16 s and d bosons between the U(5), O(6) and SU(3) limits: the lowest L = 2 level

In the interacting boson model of a nucleus, 16 bosons occupy one s and five d states. With n_d the number of d bosons, d̃_m = (−1)^m d_(−m) and T_k = [d† × d̃] coupled to rank k,
H = 55 n_d − Q·Q − 2 T₃·T₃, Q = d†s + s†d̃ − 0.2 (√7/2) T₂,
in units of the quadrupole strength. Bound E, the lowest energy with angular momentum L = 2.

After allowing for any numerical error, bounds are rounded outwards (lower ones down, upper ones up), and gaps come from the printed numbers. In the pair matrices, diagonal elements are rounded down, and the others away from zero.

Q = 0.8 Q′ + 0.2 Q″ mixes generators of O(6) and SU(3), so Q·Q = 0.8 Q′·Q′ + 0.2 Q″·Q″ − 0.28 T₂·T₂. In the labels σ of O(6) and τ of O(5), Q′·Q′ = σ(σ + 4) − τ(τ + 3), while Q″·Q″ = C/2 − 3L(L + 1)/8 with the SU(3) Casimir C = λ² + μ² + λμ + 3λ + 3μ, and T₂·T₂ = [4n_d(n_d + 5) − 4τ(τ + 3) + L(L + 1)]/14. Also T₃·T₃ = τ(τ + 3)/2 − L(L + 1)/10. So at L = 2, H = f − 0.8 σ(σ + 4) − 0.1 C, with f = 55.4 n_d + 0.08 n_d² − 0.28 τ(τ + 3) + 1.77, and E is at least the sum of the parts' minima. This L allows τ = 1, 2, 4, 5, 7, … with n_d = τ, τ + 2, …, and f is least at n_d = 1, τ = 1. With σ ≤ 16 and C ≤ 32·35 (at λ = 32, μ = 0), E ≥ 56.13 − 256 − 112 ≥ −311.87. The first two parts both conserve τ, and together are tridiagonal in n_d, since σ(σ + 4) = 16·20 − P†P with P = d̃·d̃ − s². At τ = 1 the diagonal is (−31.87, 47.57, 140.45, 246.77, 366.53, 499.73, 646.37, 806.45) and the off-diagonal −0.8·(√2940, √5616, √7260, √7488, √6300, √4080, √1596), with no eigenvalue below −54.75. Next, τ = 2 has none below −23.54, τ = 4 none below 45.49 and τ = 5 none below 82.70, nor do the remaining τ. So E ≥ −54.75 − 112 ≥ −166.75.

H is also a sum over 120 pairs, once one-body terms are shared among 15 partners. On the pair states (s², d²) of spin 0, (sd, d²) of spin 2 and d² of spin 4, the pair Hamiltonian, rounded so that its lowest eigenvalues can only fall, is [−0.6667, −4.4722; −4.4722, 12.2773], [1.0753, 0.7484; 0.7484, 3.6473] and 6.3773, with lowest eigenvalues ≥ −2.0616, 0.8733 and 6.3773. So E ≥ 120·(−2.0616) ≥ −247.40. Fixing ⟨L·L⟩ = 6 gives −175.40. That optimum is no state, since its unrounded moments give ⟨|d†s − s†d̃|²⟩ ≈ −111 and ⟨T₃·T₃⟩ ≈ −8.0.

Squares of one-body operators can't be negative, so they can be subtracted from H first, as can any multiple of L·L − 6, which vanishes in this sector. The best choice, rounded, is O₁†·O₁ + 0.3 T₃·T₃ + 0.8 (L·L − 6), with O₁ = −0.5 d†s + 1.1 s†d̃ + 0.2 (√7/2) T₂. The pair matrices become [−0.7934, −2.0125; −2.0125, 21.7506], [−0.8614, 0.5239; 0.5239, 7.1706] and −0.9494, with lowest eigenvalues ≥ −0.9717, −0.8955 and −0.9494. So E ≥ 120·(−0.9717) ≥ −116.61. Unrounded, the bound is −115.28. Reoptimized, it falls to −148.98 without the squares of rank 2 and −115.29 without T₃·T₃, while any other one kind can be left out to these digits.

The lowest L = 2 states of the three symmetry limits, and diagonalization (885 states), give upper bounds. The relaxations' moments are uncertified.
source | bound on E | ⟨n_d⟩ | ⟨n_d²⟩ | ⟨Q·Q⟩ | ⟨T₃·T₃⟩
U(5) vibrator | ≤ −53.86 | 1.00 | 1.00 | 106.07 | 1.40
O(6) γ-soft rotor | ≤ 74.13 | 7.18 | 55.82 | 317.78 | 1.40
SU(3) rotor | ≤ 234.10 | 10.35 | 110.98 | 314.49 | 10.47
diagonalization | ≤ −94.65 | 2.04 | 5.96 | 203.43 | 1.58
with squares (30 ms) | ≥ −115.28 | 1.32 | 4.89 | 188.12 | 0.00
pairs and L·L (20 ms) | ≥ −175.40 | 1.27 | 20.34 | 261.30 | −8.00
So −115.28 ≤ E ≤ −94.65, with the lower bound from the unrounded squares, which aren't printed. Relative to the quadrupole energy 203.43, the gaps are 107% for the separate Casimirs, 35% for the tridiagonal bound, 40% for pairs with ⟨L·L⟩ fixed and 10% with squares. Those last two fix only the mean of L·L, and mixing 1/176 of the true L = 32 level into the L = 0 one meets that at the energy (1/176)·765.28 + (175/176)·(−117.82) ≈ −112.80, which no positivity condition could exclude.

Two lower bounds and the upper bound, for even L up to 8:
L | tridiagonal | with squares | E ≤
0 | −196.89 | −119.65 | −117.82
2 | −166.75 | −115.28 | −94.65
4 | −131.41 | −103.88 | −65.57
6 | −91.39 | −85.92 | −31.22
8 | −47.04 | −61.39 | 7.87
E(2) − E(0) lies between 2.54 and 25.00, and the ratio [E(4) − E(0)]/[E(2) − E(0)] between 0.60 and 20.58.